One electron on the bare nuclei of C₃H₅NO₂ (SMILES O=C(O)C1CN1)

The 11 nuclei of C₃H₅NO₂ are fixed by this idealized Z-matrix, in bohr and degrees:
O1
C2 O1 2.3
O3 C2 2.55 O1 122
C4 C2 2.8 O1 125 O3 180
C5 C4 2.85 C2 121 O1 40
N6 C5 2.75 C4 60 C2 −105
H7 O3 1.85 C2 104 O1 0
H8 C4 2.05 C2 116 O1 −170
H9 C5 2.05 C4 118 N6 −105
H10 C5 2.05 C4 119 N6 105
H11 N6 1.95 C4 109 C5 −105
One nonrelativistic electron in ℝ³ has H = −½Δ − Σ Zᵢ/rᵢ in atomic units. We enclose the deepest levels of this ion, C₃H₅NO₂⁴⁵⁺.

Bounds are rounded outwards (lower ones down, upper ones up). Percentages come from the printed numbers.

Near a nucleus Z, the other 10 attract by Φ + U₁ + U₂ + …, where the multipole Uₗ has the angular mean square (Mₗrˡ)²/(2l+1), so M₁ is the field. Its 1s level should be near e = −Z²/2 − Φ. Distances are shown rounded, but all sums use them unrounded.
O1: Φ = 6/2.3 + 8/4.24 + 6/4.53 + 6/5.80 + 7/5.54 + 1/4.22 + 1/6.24 + 1/7.79 + 1/5.48 + 1/4.69 ≈ 9.038, so e ≈ −41.038. The fields, 1.1 from C2, 0.44 from O3, 0.29 from C4, 0.23 from N6 and 6 more, combine to M₁ = 2.09; M₂ = 0.596 and M₃ = 0.221.
C2: Φ = 8/2.3 + 8/2.55 + 6/2.8 + 6/4.92 + 7/4.79 + 1/3.49 + 1/4.13 + 1/6.65 + 1/5.32 + 1/4.77 ≈ 12.517, so e ≈ −30.517. The fields, 1.5 from O1, 1.2 from O3, 0.77 from C4, 0.31 from N6 and 6 more, combine to M₁ = 0.330; M₂ = 0.807 and M₃ = 0.464.
O3: Φ = 8/4.24 + 6/2.55 + 6/4.46 + 6/6.93 + 7/6.92 + 1/1.85 + 1/4.74 + 1/8.30 + 1/7.51 + 1/7.17 ≈ 8.605, so e ≈ −40.605. The fields, 0.92 from C2, 0.44 from O1, 0.30 from C4, 0.29 from H7 and 6 more, combine to M₁ = 1.80; M₂ = 0.474 and M₃ = 0.197.
C4: Φ = 8/4.53 + 6/2.8 + 8/4.46 + 6/2.85 + 7/2.80 + 1/5.99 + 1/2.05 + 1/4.22 + 1/4.24 + 1/3.90 ≈ 11.689, so e ≈ −29.689. The fields, 0.89 from N6, 0.77 from C2, 0.74 from C5, 0.40 from O3 and 6 more, combine to M₁ = 1.17; M₂ = 0.489 and M₃ = 0.250.
C5: Φ = 8/5.80 + 6/4.92 + 8/6.93 + 6/2.85 + 7/2.75 + 1/8.26 + 1/4.18 + 2×1/2.05 + 1/3.92 ≈ 9.996, so e ≈ −27.996. The fields, 0.93 from N6, 0.74 from C4, 0.25 from C2, 0.24 from H9 and 6 more, combine to M₁ = 1.75; M₂ = 0.383 and M₃ = 0.206.
N6: Φ = 8/5.54 + 6/4.79 + 8/6.92 + 6/2.80 + 6/2.75 + 1/8.20 + 1/4.12 + 1/4.08 + 1/4.09 + 1/1.95 ≈ 9.545, so e ≈ −34.045. The fields, 0.79 from C5, 0.76 from C4, 0.26 from H11, 0.26 from C2 and 6 more, combine to M₁ = 1.88; M₂ = 0.327 and M₃ = 0.163.

Cutting space into disjoint balls and their exterior, with Neumann conditions, lowers every level. For a nucleus alone in a ball of radius d, the slopes of hydrogen's regular s and p solutions at Zd give floors, in units of Z²: O (d = 0.7) has its first two levels above −0.503×64 and −0.181×64; N (d = 0.8) has its first two levels above −0.503×49 and −0.181×49; C (d = 0.8) has its first two levels above −0.509×36 and −0.193×36; H (d = 0.5) has no level under −3.056. In C2's ball the others attract by at most Σ Z/(distance − 0.8) ≈ 8/1.5 + 8/1.75 + 6/2 + 6/4.12 + 7/3.99 + 1/2.69 + 1/3.33 + 1/5.85 + 1/4.52 + 1/3.97, which rounds up to 17.5. The exterior's potential is harmonic, so it is lowest on some ball's surface. For each ball, here are that attraction, the floors under its first two levels, and the floor under the potential on its surface.
ball | others | first | second | surface
O1 | 11.3 | −43.5 | −22.9 | −22.8
C2 | 17.5 | −35.9 | −24.5 | −25.0
O3 | 10.8 | −43.0 | −22.4 | −22.3
C4 | 15.7 | −34.1 | −22.7 | −23.2
C5 | 13.3 | −31.7 | −20.3 | −20.8
N6 | 12.5 | −37.2 | −21.4 | −21.3
H11 (the worst H) | 13.7 | −16.8 | – | −15.7
So at most 6 levels lie under ρ = −25, set by C2's surface, and the ground energy is at least −43.5, against −1058 for the united atom.

With that count, Temple's lower bound lies about σ²/(−25 − e) under the energy of a trial function with variance σ². A plain 1s has σ² ≈ M₁²/Z² + 9M₂²/2Z⁴ + 45M₃²/Z⁶. The factor 1 + Σ Uₗ(1/(lZ²) + r/((l+1)Z)), over l ≤ L, cancels those multipoles and gains about 9M₁²/4Z⁴ + 15M₂²/2Z⁶ + 525M₃²/8Z⁸.
O1: σ² ≈ 2.09²/64 + 0.596²/910 + 0.221²/5825 ≈ 0.069, and with every remainder bounded it is at most 0.069, costing 0.069/16.0 = 0.0043. Polarizing gains 0.0024 + 1.0×10⁻⁵ + 1.9×10⁻⁷, and leaves σ² ≤ 0.00061, 5.9×10⁻⁵, 4.7×10⁻⁵ for L = 1, 2, 3.
C2: σ² ≈ 0.330²/36 + 0.807²/288 + 0.464²/1037 ≈ 0.0055, and with every remainder bounded it is at most 0.0057, costing 0.0057/5.52 = 0.0010. Polarizing gains 0.00019 + 0.00010 + 8.4×10⁻⁶, and leaves σ² ≤ 0.0027, 0.00029, 3.3×10⁻⁵ for L = 1, 2, 3.
O3: σ² ≈ 1.80²/64 + 0.474²/910 + 0.197²/5825 ≈ 0.051, and with every remainder bounded it is at most 0.052, costing 0.052/15.6 = 0.0033. Polarizing gains 0.0018 + 6.4×10⁻⁶ + 1.5×10⁻⁷, and leaves σ² ≤ 0.00038, 3.6×10⁻⁵, 2.6×10⁻⁵ for L = 1, 2, 3.
C4: σ² ≈ 1.17²/36 + 0.489²/288 + 0.250²/1037 ≈ 0.039, and with every remainder bounded it is at most 0.040, costing 0.040/4.69 = 0.0085. Polarizing gains 0.0024 + 3.8×10⁻⁵ + 2.4×10⁻⁶, and leaves σ² ≤ 0.00096, 0.00014, 5.6×10⁻⁵ for L = 1, 2, 3.
C5: σ² ≈ 1.75²/36 + 0.383²/288 + 0.206²/1037 ≈ 0.086, and with every remainder bounded it is at most 0.087, costing 0.087/3.00 = 0.029. Polarizing gains 0.0053 + 2.4×10⁻⁵ + 1.7×10⁻⁶, and leaves σ² ≤ 0.0013, 0.00031, 0.00026 for L = 1, 2, 3.
N6: σ² ≈ 1.88²/49 + 0.327²/534 + 0.163²/2614 ≈ 0.072, and with every remainder bounded it is at most 0.073, costing 0.073/9.05 = 0.0081. Polarizing gains 0.0033 + 6.8×10⁻⁶ + 3.0×10⁻⁷, and leaves σ² ≤ 0.00044, 0.00010, 8.7×10⁻⁵ for L = 1, 2, 3.

Lehmann's method treats the 6 functions together: if (H−λ)(H−ρ) is negative on the span of m of them, m levels lie between λ and ρ. Terms between sites are bounded by Cauchy–Schwarz. This and Ritz's upper bounds take 0.8 s of interval arithmetic. The table has each level's enclosure without polarization, its widths before rounding as L grows, and the best enclosure.
level | near | L=0 | widths at L=1, 2, 3 | best | width/Φ
1 | O1 | [−41.0422, −41.0378] | 4×10⁻⁵, 3×10⁻⁶, 3×10⁻⁶ | [−41.040224, −41.040221] | 3×10⁻⁵%
2 | O3 | [−40.6081, −40.6047] | 2×10⁻⁵, 2×10⁻⁶, 1×10⁻⁶ | [−40.606582, −40.606580] | 2×10⁻⁵%
3 | N6 | [−34.0531, −34.0449] | 5×10⁻⁵, 1×10⁻⁵, 8×10⁻⁶ | [−34.048350, −34.048340] | 0.0001%
4 | C2 | [−30.5185, −30.5173] | 0.0005, 5×10⁻⁵, 8×10⁻⁶ | [−30.517712, −30.517703] | 7×10⁻⁵%
5 | C4 | [−29.6978, −29.6893] | 0.0002, 3×10⁻⁵, 1×10⁻⁵ | [−29.69181, −29.69178] | 0.0003%
6 | C5 | [−28.025, −27.995] | 0.0004, 9×10⁻⁵, 8×10⁻⁵ | [−28.00104, −28.00095] | 0.0009%

The O levels spread over at least 0.433, from O1 up to O3. The C levels spread over at least 2.51, from C2 up to C5. To more digits C5's e is in [−27.9955740, −27.9955739], so level 6 lies between 0.00537 and 0.00547 below it. The balls' −43.5 was 6.0% too low.